Weighted clusters for the transverse-field Ising antiferromagnet on the stacked J₁–J₂ square lattice, J = (1, 1, 1), h = 3

Spins 1/2 with Pauli matrices X, Y, Z sit on the infinite stacked J₁–J₂ square lattice (identical layers directly above each other). Its 3D cell has one site (A), and A(1,0,0) is A shifted by (1,0,0) cells. Each cell's five bonds form three symmetry classes:
class 1, J₁ = 1: A–A(1,0,0), A–A(0,1,0) (in a layer, making sheets)
class 2, J₂ = 1: A–A(1,1,0), A–A(1,−1,0) (in a layer, making sheets)
class 3, J₃ = 1: A–A(0,0,1) (between layers, making chains)
H = Σ J ZᵢZⱼ − h Σ Xᵢ counts each bond once, with h = 3. Bound the ground-state energy per site, e.

Bounds are rounded outwards (lower ones down, upper ones up), and a tiny safety margin can shift even round values. Unless stated otherwise, gaps and percentages come from the printed numbers.

Let z₁, z₂, z₃ be the means of ⟨ZZ⟩ over each class and x that of ⟨X⟩ over the sites. Then e = 2z₁ + 2z₂ + z₃ − 3x. A site's X term anticommutes with its half of its bonds, of norm 5. Their squares add, so e ≥ −√(3² + 5²) ≥ −5.8310.

Any state bounds e from above. These repeat a unit along the given cell vectors, perhaps with commuting or disjoint gates on top, so that interval arithmetic can evaluate them on the infinite lattice.
optimized unit | repeated by | e ≤
two unentangled spins | (1,0,0) (0,1,1) (0,1,−1) | −3.75 + 10⁻⁶
two spins with 10 commuting gates exp(−iθSᶻSᶻ), one a bond, in local axes | (1,0,0) (0,1,1) (0,1,−1) | −3.7646
one 16-site cluster | (2,2,0) (2,−2,0) (0,0,2) | −3.7576
one 16-site cluster joined by four 4-site gates | (2,2,0) (2,−2,0) (0,0,2) | −3.7619

For Anderson's cluster bound, spread one cell's total couplings, 2 for z₁, 2 for z₂, 1 for z₃ and −3 for x, over the matching terms in a cluster, to make an operator W. Averaged over its symmetry copies, ⟨W⟩ = e in the ground state, so e ≥ λ for its lowest eigenvalue λ. The weights can be tuned, and other terms added with weights that cancel over equivalent places, since neither changes that average. These are five of 38 clusters tried with tuned weights, each the best trade-off of bound and simplicity in its size range, except III, picked as a weaker contrast:
I, a class-3 bond with five of its 18 neighbours: A, A(0,0,1), A(−1,0,0), A(0,1,0), A(0,−1,0), A(−1,1,0), A(−1,−1,0)
II, a triangle with six of its 18 neighbours: A, A(1,0,0), A(0,−1,0), A(1,−1,0), A(−1,1,0), A(−1,0,0), A(0,1,0), A(0,0,1), A(0,0,−1)
III, a class-3 bond with eight of its 18 neighbours: A, A(0,0,1), A(1,0,0), A(−1,0,0), A(0,1,0), A(0,−1,0), A(1,0,1), A(−1,0,1), A(0,1,1), A(0,−1,1)
IV, A with its ten neighbours: A, A(0,0,1), A(0,0,−1), A(1,0,0), A(−1,0,0), A(0,1,0), A(0,−1,0), A(1,1,0), A(1,−1,0), A(−1,1,0), A(−1,−1,0)
V, A with its ten neighbours and two further sites: A, A(0,0,1), A(0,0,−1), A(0,0,2), A(0,0,−2), A(1,0,0), A(−1,0,0), A(0,1,0), A(0,−1,0), A(1,1,0), A(1,−1,0), A(−1,1,0), A(−1,−1,0)

The table has certified lower bounds on e, with the number of free weights in brackets. The gap is from a row's best bound to the best trial state's energy, relative to that energy's magnitude, 3.7646.
cluster | sites | bonds by class | equal weights | tuned weights | added pair terms | added three-site terms | gap | seconds
I | 7 | 7+4+1 | −4.2246 | −3.9197 (8) | −3.9110 (22) | −3.9079 (85) | 3.8% | 0.7
II | 9 | 8+6+2 | −4.0235 | −3.8672 (6) | −3.8590 (12) | −3.8587 (43) | 2.5% | 2
III | 10 | 8+8+5 | −4.0261 | −3.9196 (2) | −3.9178 (4) | −3.9059 (11) | 3.8% | 0.9
IV | 11 | 12+8+2 | −4.0726 | −3.8073 (5) | −3.8007 (12) | −3.8000 (48) | 0.94% | 4
V | 13 | 12+8+4 | −4.0061 | −3.7958 (7) | −3.7856 (19) | not run | 0.56% | 8
On V, tuned weights close 87% of the gap from −4.0061 and added pair terms 4.2%. The 9 sites of II beat the 10 of III by 0.0472.

Number the sites of IV from 1 to 11. Each row's terms share its weight evenly.
for | terms | equal weight | mean in a ground state of that W | tuned weight
z₁ | 1–4, 1–5, 1–6, 1–7 | 2/3 | 0.025 | 1.02
z₁ | 4–8, 4–9, 5–10, 5–11, 6–8, 6–10, 7–9, 7–11 | 4/3 | −0.078 | 0.98
z₂ | 1–8, 1–9, 1–10, 1–11 | 1 | −0.595 | 1.93
z₂ | 4–6, 4–7, 5–6, 5–7 | 1 | −0.524 | 0.07
z₃ | 1–2, 1–3 | 1 | −0.823 | 1
x | 1 | −3/11 | 0.284 | −1.64
x | 2, 3 | −6/11 | 0.549 | −0.48
x | 4, 5, 6, 7 | −12/11 | 0.747 | −0.01
x | 8, 9, 10, 11 | −12/11 | 0.779 | −0.87
Equal weights let x be 0.284 on site 1 but 0.779 on the equivalent site 8. Tuning gives these two terms the weights −1.6 and −0.22, and both means become 0.590 in a mixture of the tuned W's lowest states. With these rounded weights, interval Cholesky factorization proves W ≥ −3.8076, so e ≥ −3.8076. The table's −3.8073 comes from a separate certificate, with the weights tuned to seven decimals.

That optimum still tells apart operators that the lattice makes equivalent. Added terms equalize the sets (a) and (b) in turn, each the best of up to four tried, using two of the seven further free weights.
set | added terms | mean just before its turn | weight
(a) | Y₁Y₄, Y₁Y₆, Y₁Y₅, Y₁Y₇ | 0.035 | −0.16
(a) | Y₄Y₈, Y₅Y₁₀, Y₆Y₈, Y₇Y₉, Y₄Y₉, Y₆Y₁₀, Y₅Y₁₁, Y₇Y₁₁ | 0.099 | 0.16
(b) | Y₁Y₈, Y₁Y₉, Y₁Y₁₀, Y₁Y₁₁ | 0.078 | −0.01
(b) | Y₅Y₆, Y₅Y₇, Y₄Y₆, Y₄Y₇ | 0.247 | 0.01
The nine earlier weights are now 1.01, 0.99, 1.91, 0.09, 1, −1.61, −0.46, −0.05, −0.88. With this rounding, W ≥ −3.8023, so e ≥ −3.8023, a gain of 0.0053. With unrounded weights, the two steps bring 85% and 15% of the gain. The table's −3.8007 comes from a separate certificate, with all twelve free weights tuned to seven decimals.

The best lower bound is the table's entry for V with added pair terms, whose certificate isn't printed. So −3.7856 ≤ e ≤ −3.7646, which is 0.0146 to 0.0356 below the unentangled state's −3.75. Diagonalizing 16 sites with periods (2,−1,−1) (1,2,1) (0,2,−2) gives an uncertified −3.2656, which the upper bound rules out for the infinite lattice.
uncertified mean | optimum of cluster V | best trial state | difference × coefficient in e
z₁ | −0.0125 | −0.0055 | 0.0140
z₂ | −0.6908 | −0.7315 | −0.0814
z₃ | −0.6927 | −0.7319 | −0.0392
x | 0.5621 | 0.5196 | 0.1275
The last column adds up to 0.0209, which differs from cluster V's gap of 0.0210 owing to rounding.

Retuning cluster IV, without added terms, at other values of h gives these bounds, beside its uncertified means:
h | e ≥ | z₁ | z₂ | z₃ | x
0 | −3.0001 | 0.00 | −1.00 | −1.00 | 0.00
1 | −3.0838 | −0.0002 | −0.97 | −0.97 | 0.17
2 | −3.3416 | −0.004 | −0.88 | −0.88 | 0.35
4 | −4.5158 | −0.07 | −0.37 | −0.41 | 0.81
5 | −5.3744 | −0.08 | −0.23 | −0.27 | 0.90
7 | −7.2401 | −0.07 | −0.13 | −0.16 | 0.96
Used as a trial state at another h, the original ground state has energy e + (−x)(h − 3), which can't be below that row's bound. Since e ≤ −3.7646, h = 4 gives x ≤ (−4.5158 + 3.7646)/(−1) ≤ 0.752 and h = 2 gives x ≥ (−3.3416 + 3.7646)/1 ≥ 0.423.